Weighted clusters for the transverse-field Ising antiferromagnet on a bond-depleted face-centred cubic lattice, J = (1, 1), h = 1.2

Spins 1/2 with Pauli matrices X, Y, Z sit on an infinite face-centred cubic lattice with 1/2 of its bonds removed. Its 3D cell has three sites (A1 to A3), and A3(0,0,1) is A3 shifted by (0,0,1) cells. Each cell's nine bonds form two symmetry classes:
class 1, J₁ = 1: A1–A2, A1–A3(0,0,1), A2–A3 (making chains)
class 2, J₂ = 1: A1–A1(1,0,0), A1–A1(0,1,0), A2–A2(1,0,0), A2–A2(1,−1,0), A3–A3(0,1,0), A3–A3(1,−1,0) (making sheets)
H = Σ J ZᵢZⱼ − h Σ Xᵢ counts each bond once, with h = 1.2. Bound the ground-state energy per site, e.

Bounds are rounded outwards (lower ones down, upper ones up). Unless stated otherwise, gaps and percentages come from the printed numbers.

Let z₁, z₂ be the means of ⟨ZZ⟩ over each class and x that of ⟨X⟩ over the sites. Then e = z₁ + 2z₂ − 1.2 x. A site's X term anticommutes with its half of its bonds, of norm 3. Their squares add, so e ≥ −√(1.2² + 3²) ≥ −3.2311.

Any state bounds e from above. These repeat a unit along the given cell vectors, perhaps with commuting or disjoint gates on top, so that interval arithmetic can evaluate them on the infinite lattice.
optimized unit | repeated by | e ≤
twelve unentangled spins | (2,0,0) (1,0,−1) (0,2,0) | −2.2047
twelve spins with 36 commuting gates exp(−iθSᶻSᶻ), one a bond, in local axes | (2,0,0) (1,0,−1) (0,2,0) | −2.2093
one 12-site cluster | (2,0,0) (1,0,−1) (0,2,0) | −2.2072
one 12-site cluster joined by three 4-site gates | (2,0,0) (1,0,−1) (0,2,0) | −2.2088

For Anderson's cluster bound, spread one cell's total couplings, 3 for z₁, 6 for z₂ and −3.6 for x, over the matching terms in a cluster, to make an operator W. Averaged over its symmetry copies, ⟨W⟩ = 3e in the ground state, so e ≥ λ/3 for its lowest eigenvalue λ. The weights can be tuned, and other terms added with weights that cancel over equivalent places, since neither changes that average. These are five of 46 clusters tried with tuned weights, each the best trade-off of bound and simplicity in its size range, except V, picked as a weaker contrast:
I, a pentagon: A1, A2, A2(1,0,0), A2(0,1,0), A1(0,1,0)
II, a pentagon with two of its 18 neighbours: A1, A2, A2(1,0,0), A2(0,1,0), A1(0,1,0), A1(1,0,0), A1(1,1,0)
III, a pentagon with four of its 18 neighbours: A1, A2, A2(1,0,0), A2(0,1,0), A1(0,1,0), A1(1,0,0), A2(−1,1,0), A1(1,1,0), A2(1,1,0)
IV, a pentagon with six of its 18 neighbours: A1, A2, A2(1,0,0), A2(0,1,0), A1(0,1,0), A1(1,0,0), A2(−1,1,0), A1(1,1,0), A2(1,1,0), A1(−1,1,0), A1(−1,0,0)
V, a class-2 square with six of its 16 neighbours and one further site: A1, A1(1,0,0), A1(1,1,0), A1(0,1,0), A1(2,0,0), A1(1,−1,0), A1(2,−1,0), A2(0,1,0), A3(0,1,1), A3(0,0,1), A2(1,1,0)

The table has certified lower bounds on e, with the number of free weights in brackets. The gap is from a row's best bound to the best trial state's energy, relative to that energy's magnitude, 2.2093.
cluster | sites | bonds by class | equal weights | tuned weights | added pair terms | added three-site terms | gap | seconds
I | 5 | 2+3 | −2.4344 | −2.4171 (7) | −2.4023 (16) | −2.4011 (23) | 8.7% | <0.1
II | 7 | 3+6 | −2.6364 | −2.3576 (13) | −2.2708 (45) | −2.2627 (140) | 2.4% | 2
III | 9 | 4+9 | −2.4525 | −2.3263 (19) | −2.2433 (80) | not run | 1.5% | 5
IV | 11 | 5+12 | −2.5343 | −2.3119 (25) | −2.2336 (133) | not run | 1.1% | 40
V | 11 | 4+10 | −3.1307 | −3.1206 (11) | −2.2266 (54) | not run | 0.78% | 7
On V, tuned weights close 1.1% of the gap from −3.1307 and added pair terms 97%.

Number the sites of II from 1 to 7. Each row's terms share its weight evenly.
for | terms | equal weight | mean in a ground state of that W | tuned weight
z₁ | 1–2 | 1 | −0.942 | 0.35
z₁ | 3–6 | 1 | −0.919 | 1.18
z₁ | 4–5 | 1 | −0.048 | 1.47
z₂ | 1–5 | 1 | −0.919 | 1.4
z₂ | 1–6 | 1 | −0.964 | 1
z₂ | 2–3 | 1 | −0.906 | 0.53
z₂ | 3–4 | 1 | −0.048 | 1.7
z₂ | 5–7 | 1 | −0.906 | 0.72
z₂ | 6–7 | 1 | −0.942 | 0.65
x | 1 | −18/35 | 0.188 | −0.79
x | 2 | −18/35 | 0.276 | 0
x | 3 | −18/35 | 0.326 | −0.86
x | 4 | −18/35 | 0.980 | −0.23
x | 5 | −18/35 | 0.326 | −0.74
x | 6 | −18/35 | 0.188 | −0.65
x | 7 | −18/35 | 0.276 | −0.33
Equal weights let z₂ be −0.964 on 1–6 but −0.048 on the equivalent 3–4. Tuning gives these two terms the weights 1.0 and 1.7, and both means become −0.652 in a mixture of the tuned W's lowest states. With these rounded weights, interval Cholesky factorization proves W ≥ −7.0727, so e ≥ −2.3576.

That optimum still tells apart operators that the lattice makes equivalent. Added terms equalize the sets (a), (b) and (c) in turn, each the best of up to four tried, using nine of the 32 further free weights.
set | added terms | mean just before its turn | weight
(a) | Z₁Z₃ | 0.162 | −0.02
(a) | Z₂Z₆ | 0.596 | 0.72
(a) | Z₄Z₇ | 0.145 | −0.7
(b) | Y₁Y₅ | 0.261 | −0.09
(b) | Y₁Y₆ | 0.188 | −0.23
(b) | Y₂Y₃ | 0.259 | 0.03
(b) | Y₃Y₄ | 0.326 | 0.23
(b) | Y₅Y₇ | 0.176 | −0.09
(b) | Y₆Y₇ | 0.302 | 0.15
(c) | Y₁Y₃ | −0.016 | 0
(c) | Y₂Y₆ | 0.113 | 0.19
(c) | Y₄Y₇ | −0.097 | −0.19
The 16 earlier weights are now 0.87, 1.37, 0.76, 1.35, 0.84, 0.52, 1.99, 0.13, 1.17, −0.81, −0.13, −0.81, −0.47, −0.47, −0.65, −0.26. With this rounding, W ≥ −6.8594, so e ≥ −2.2865, a gain of 0.0711. With unrounded weights, the three steps bring 78%, 14% and 8% of the gain. The table's −2.2708 comes from a separate certificate, with all 45 free weights tuned to seven decimals.

The best lower bound is the table's entry for V with added pair terms, whose certificate isn't printed. So −2.2266 ≤ e ≤ −2.2093, which is 0.0046 to 0.0219 below the unentangled state's −2.2047.
uncertified mean | optimum of cluster V | best trial state | difference × coefficient in e
z₁ | −0.1691 | −0.0694 | 0.0997
z₂ | −0.7779 | −0.8614 | −0.1670
x | 0.4180 | 0.3477 | 0.0844
The last column adds up to 0.0171, which differs from cluster V's gap of 0.0173 owing to rounding.

Retuning cluster IV, without added terms, at other values of h gives these bounds, beside its uncertified means:
h | e ≥ | z₁ | z₂ | x
0.45 | −2.0360 | −0.04 | −0.96 | 0.17
0.7 | −2.0959 | −0.21 | −0.83 | 0.33
0.95 | −2.1943 | −0.36 | −0.71 | 0.44
1.45 | −2.4434 | −0.43 | −0.61 | 0.55
1.7 | −2.5875 | −0.44 | −0.57 | 0.60
2.2 | −2.9105 | −0.42 | −0.49 | 0.69
Used as a trial state at another h, the original ground state has energy e + (−x)(h − 1.2), which can't be below that row's bound. Since e ≤ −2.2093, h = 2.2 gives x ≤ (−2.9105 + 2.2093)/(−1) ≤ 0.702 and h = 0.45 gives x ≥ (−2.0360 + 2.2093)/0.75 ≥ 0.231.